A stack of four layers of electrons and holes

Fermions with the Coulomb interaction fill parallel planes, each with density 1/(πr_s²) and a neutralizing background in that plane, with no tunnelling. In Hartree units, we bound the ground-state energy per particle, ε, for d = 15, 50 and 100.

Layer | Height z | Charge | r_s | Flavours | Principal masses
1 | 0 | −1 | 50 | 6 | 0.5
2 | d | −1 | 80 | 4 | 1, 9
3 | 2d | −1 | 40 | 2 | 2
4 | 3d | 1 | 30 | 1 | 1

Bounds on ε are rounded outwards (lower ones down, upper ones up). Gaps and the trial's gain come from the printed numbers.

A layer with ν flavours has kinetic energy at least t = 1/(ν m r_s²), and its Fermi sea has the exchange energy −8/(3π√ν r_s), with m the masses' geometric mean and exchange reduced by the ellipse. From above, each layer is independently a sea, a polarized sea or a crystal (a polarized determinant of Gaussians on a triangular lattice). Let x be its share of the particles.

Layer | Share x | t | Exchange | Best state | Kinetic | Potential
1 | 576/3301 | 0.000133 | −0.00693 | crystal | 0.00189 | −0.02026
2 | 225/3301 | 0.0000130 | −0.00493 | crystal | 0.000455 | −0.01333
3 | 900/3301 | 0.000156 | −0.0150 | crystal | 0.00141 | −0.02649
4 | 1600/3301 | 0.001111 | −0.0283 | crystal | 0.00308 | −0.03426
So Σxt = 0.00061 and ε ≤ −0.0260.

From below (Onsager, Lieb–Narnhofer), smear each charge of layer i, and its background, over a ball of radius Rᵢ, and let zᵢⱼ be the layers' distances. By Newton's theorem that can only lower repulsion, and leaves attraction alone if Rᵢ + Rⱼ ≤ zᵢⱼ. The smeared energy is positive, once the self-energies 3x/(5R) are added. A sheet's potential is −2πn|z|, so unsmearing the backgrounds costs xᵢ⟨|zᵢⱼ + h − h′| − zᵢⱼ⟩/r_s,j² for each ordered pair of layers, h and h′ being heights in their balls. Within a layer that's 18xR/(35r_s²). For hollow shells 3/5 and 18/35 become 1/2 and 2/3.

d = 15 | 1 | 2 | 3 | 4
R | 36.6 | 21.6 | 6.6 | 8.4
R/r_s | 0.73 | 0.27 | 0.17 | 0.28
self-energy | 0.00286 | 0.00189 | 0.02479 | 0.03462
own background | 0.00131 | 0.00012 | 0.00058 | 0.00233
Opposite charges about touch for 1–4 (36.6 + 8.4 ≤ 45), 2–4 (21.6 + 8.4 ≤ 30) and 3–4 (6.6 + 8.4 ≤ 15). The overlap 1–2 (36.6 + 21.6 > 15) costs 0.00026, 2–3 (21.6 + 6.6 > 15) costs 0.00004 and 1–3 (36.6 + 6.6 > 30) costs 0.00004. So ε ≥ 0.00061 − 0.06416 − 0.00434 − 0.00034, which certifies −0.0683.

d = 50 | 1 | 2 | 3 | 4
R | 51 | 55 | 25 | 25
R/r_s | 1.0 | 0.69 | 0.63 | 0.83
self-energy | 0.00205 | 0.00074 | 0.00654 | 0.01163
own background | 0.00183 | 0.00030 | 0.00219 | 0.00692
Opposite charges about touch for 3–4 (25 + 25 ≤ 50). The overlap 1–2 (51 + 55 > 50) costs 0.00010 and 2–3 (55 + 25 > 50) costs 0.00003. So ε ≥ 0.00061 − 0.02096 − 0.01124 − 0.00013, which certifies −0.0318.

d = 100 | 1 | 2 | 3 | 4
R | 54 | 81 | 43 | 32
R/r_s | 1.1 | 1.0 | 1.1 | 1.1
self-energy | 0.00194 | 0.00050 | 0.00380 | 0.00909
own background | 0.00194 | 0.00044 | 0.00377 | 0.00886
The overlaps 1–2 and 2–3 together cost less than 0.00001. So ε ≥ 0.00061 − 0.01533 − 0.01501 − 0.00001, which certifies −0.0298.

ε ≥ | d = 15 | d = 50 | d = 100
equal shells | −0.0701 (R = 7.5) | −0.0326 (R = 25) | −0.0319 (R = 31)
unequal shells | −0.0592 | −0.0316 | −0.0310
unequal balls | −0.0683 | −0.0318 | −0.0298
best gap/0.0266, the trial's gain over Σxt | 125% | 21% | 14%